Hydrogen in a spherical cavity: local-energy bounds

In atomic units, H = −½∇² − 1/r acts in the 3D continuum region r < 3, with ψ = 0 at r = 3. Bound E, the second level with ℓ = 0, from both sides. Levels are counted within that sector.

Bounds, including intermediate ones, are rounded outwards (lower ones down, upper ones up). Gaps and shortfalls come from the printed numbers.

Removing the wall at r = 3 lowers every level, to the Coulomb level n = 2, so E ≥ −1²/(2·2²) = −0.1250. A share 0.48 of the kinetic energy holds −1/r above its level n = 1, −0.5/0.48. The other 0.52 sees the empty cavity, whose second level exceeds 2.193, so E ≥ 0.52·2.193 − 0.5/0.48 ≥ 0.09869. The tangent 1/r ≤ (1/8)/r² + 2 turns the empty cavity's Bessel order 1/2 into 0. That function's second positive zero exceeds 5.52, so E ≥ 5.52²/18 − 2 = −0.3072.

Put r = 3x and write the radial function as f(x). On 0 < x < 1,
  Hf = [−x f″ − 2f′ − 6f]/(18x).
The boundary condition is f(1) = 0. Any such f with one simple node and a bounded local energy e = Hf/f is the second eigenfunction of H − e, with eigenvalue 0, so E lies between the extremes of e. The node is put at x = 12/29. For e to stay finite, f needs f′(0) = −3f(0) (the cusp), f″(1) = −2f′(1) and f″(12/29) = −(29/6)f′(12/29).

The simplest choice is f = 1895616 − 5686848x − 1367112x² + 14279569x³ − 12185829x⁴ + 3064604x⁵ = (1 − x)(12 − 29x)(157968 + 65820x − 270797x² + 105676x³). Then e = (587830 − 257583x − 105676x²)/(473904 + 197460x − 812391x² + 317028x³), which is least near x = 0.44 and greatest at x = 1, so 1.054 ≤ E ≤ 1.276.

Degree 7 allows:
  f = (1 − x)(12 − 29x)(1584 + 660x − 2087x² − 788x³ + 1731x⁴ − 522x⁵) = 19008 − 57024x − 6168x² + 95251x³ − 7443x⁴ − 100087x⁵ + 71601x⁶ − 15138x⁷,
  f′ = −57024 − 12336x + 285753x² − 29772x³ − 500435x⁴ + 429606x⁵ − 105966x⁶,
  f″ = −12336 + 571506x − 89316x² − 2001740x³ + 2148030x⁴ − 635796x⁵,
  18x·Hf = 379152x − 1106004x² − 422646x³ + 3047268x⁴ − 2406720x⁵ + 418122x⁶ + 90828x⁷,
  e = (5266 + 2631x − 9607x² + 3141x³ + 522x⁴)/(4752 + 1980x − 6261x² − 2364x³ + 5193x⁴ − 1566x⁵).
Expand both polynomials in x^j(1 − x)^(5 − j):
j | numerator | denominator | ratio
0 | 5266 | 4752 | 1.1082
1 | 28961 | 25740 | 1.1251
2 | 53577 | 49179 | 1.0894
3 | 42766 | 38253 | 1.1180
4 | 14837 | 13362 | 1.1104
5 | 1953 | 1734 | 1.1263
The denominators are positive, so f has no other zero and e is a weighted mean of the ratios. Rows 2 and 5 prove 1.0894 ≤ E ≤ 1.1263. Subdivision sharpens that to 1.1077 ≤ E ≤ 1.1263, with e least near x = 0.48.

Degree 9 does better:
  f = (1 − x)(12 − 29x)(32544 + 13560x − 43226x² − 12036x³ + 22245x⁴ + 7311x⁵ − 11246x⁶ + 2697x⁷) = 390528 − 1171584x − 130896x² + 2021074x³ − 493138x⁴ − 1173357x⁵ + 210402x⁶ + 705469x⁷ − 436711x⁸ + 78213x⁹,
  f′ = −1171584 − 261792x + 6063222x² − 1972552x³ − 5866785x⁴ + 1262412x⁵ + 4938283x⁶ − 3493688x⁷ + 703917x⁸,
  f″ = −261792 + 12126444x − 5917656x² − 23467140x³ + 6312060x⁴ + 29629698x⁵ − 24455816x⁶ + 5631336x⁷,
  18x·Hf = 7814880x − 23467512x² − 2263684x³ + 38159538x⁴ − 1796742x⁵ − 40768676x⁶ + 27210378x⁷ − 4418904x⁸ − 469278x⁹,
  e = (325620 + 134722x − 420935x² − 173792x³ + 348606x⁴ − 87627x⁵ − 8091x⁶)/(292896 + 122040x − 389034x² − 108324x³ + 200205x⁴ + 65799x⁵ − 101214x⁶ + 24273x⁷).
Expand both polynomials in x^j(1 − x)^(7 − j):
j | numerator | denominator | ratio
0 | 325620 | 292896 | 1.11173
1 | 2414062 | 2172312 | 1.11129
2 | 7225417 | 6494022 | 1.11263
3 | 11139063 | 10028466 | 1.11074
4 | 9535228 | 8568729 | 1.11279
5 | 4564939 | 4107546 | 1.11135
6 | 1150302 | 1035045 | 1.11135
7 | 118503 | 106641 | 1.11123
Rows 3 and 4, rounded outwards, prove 1.11074 ≤ E ≤ 1.11280. Subdivision sharpens that to 1.11123 ≤ E ≤ 1.11180, with e least at x = 1.

The next level in the sector is Δ ≈ 2.62 higher. Polynomials that share a numerical solution's node, near x = 0.4138, are fitted to flatten e about its energy. Checked exactly, they give:
degree | lower | upper | gap/Δ | seconds
7 | 1.1085 | 1.1136 | 0.0019 | 0.01
9 | 1.111648 | 1.111718 | 2.7e-5 | 0.02
11 | 1.11168456 | 1.11168491 | 1.3e-7 | 0.03

At E ≈ 1.1117 the eigenfunction's series begins 1 − 3x − 0.335x² + 5.17x³ − 1.22x⁴ − 3.21x⁵, and f/390528 begins 1 − 3x − 0.335x² + 5.18x³ − 1.26x⁴ − 3.00x⁵. The printed f of degree 9 has ⟨r⟩ ≈ 1.569, against 1.569 for the eigenfunction (both uncertified). Its bounds are 2.2e-4 Δ apart, while its mean energy agrees with E to 1e-8 Δ. With the node held at 12/29, the fit of degree 11 gives only 1.111664 ≤ E ≤ 1.111725, a gap of 2.3e-5 Δ. The comparison bounds fall short of the best upper bound by 0.47 Δ (free atom), 0.39 Δ (shared kinetic energy) and 0.54 Δ (inverse-square tangent).

Local-energy bounds on the lowest level at four values of ℓ:
ℓ | lower | upper
0 | −0.4240 | −0.4239
1 | 0.4812 | 0.4813
2 | 1.2928 | 1.2929
3 | 2.2036 | 2.2037
So E lies above the lowest levels of ℓ = 0 and 1, and below every level of ℓ = 2 and 3.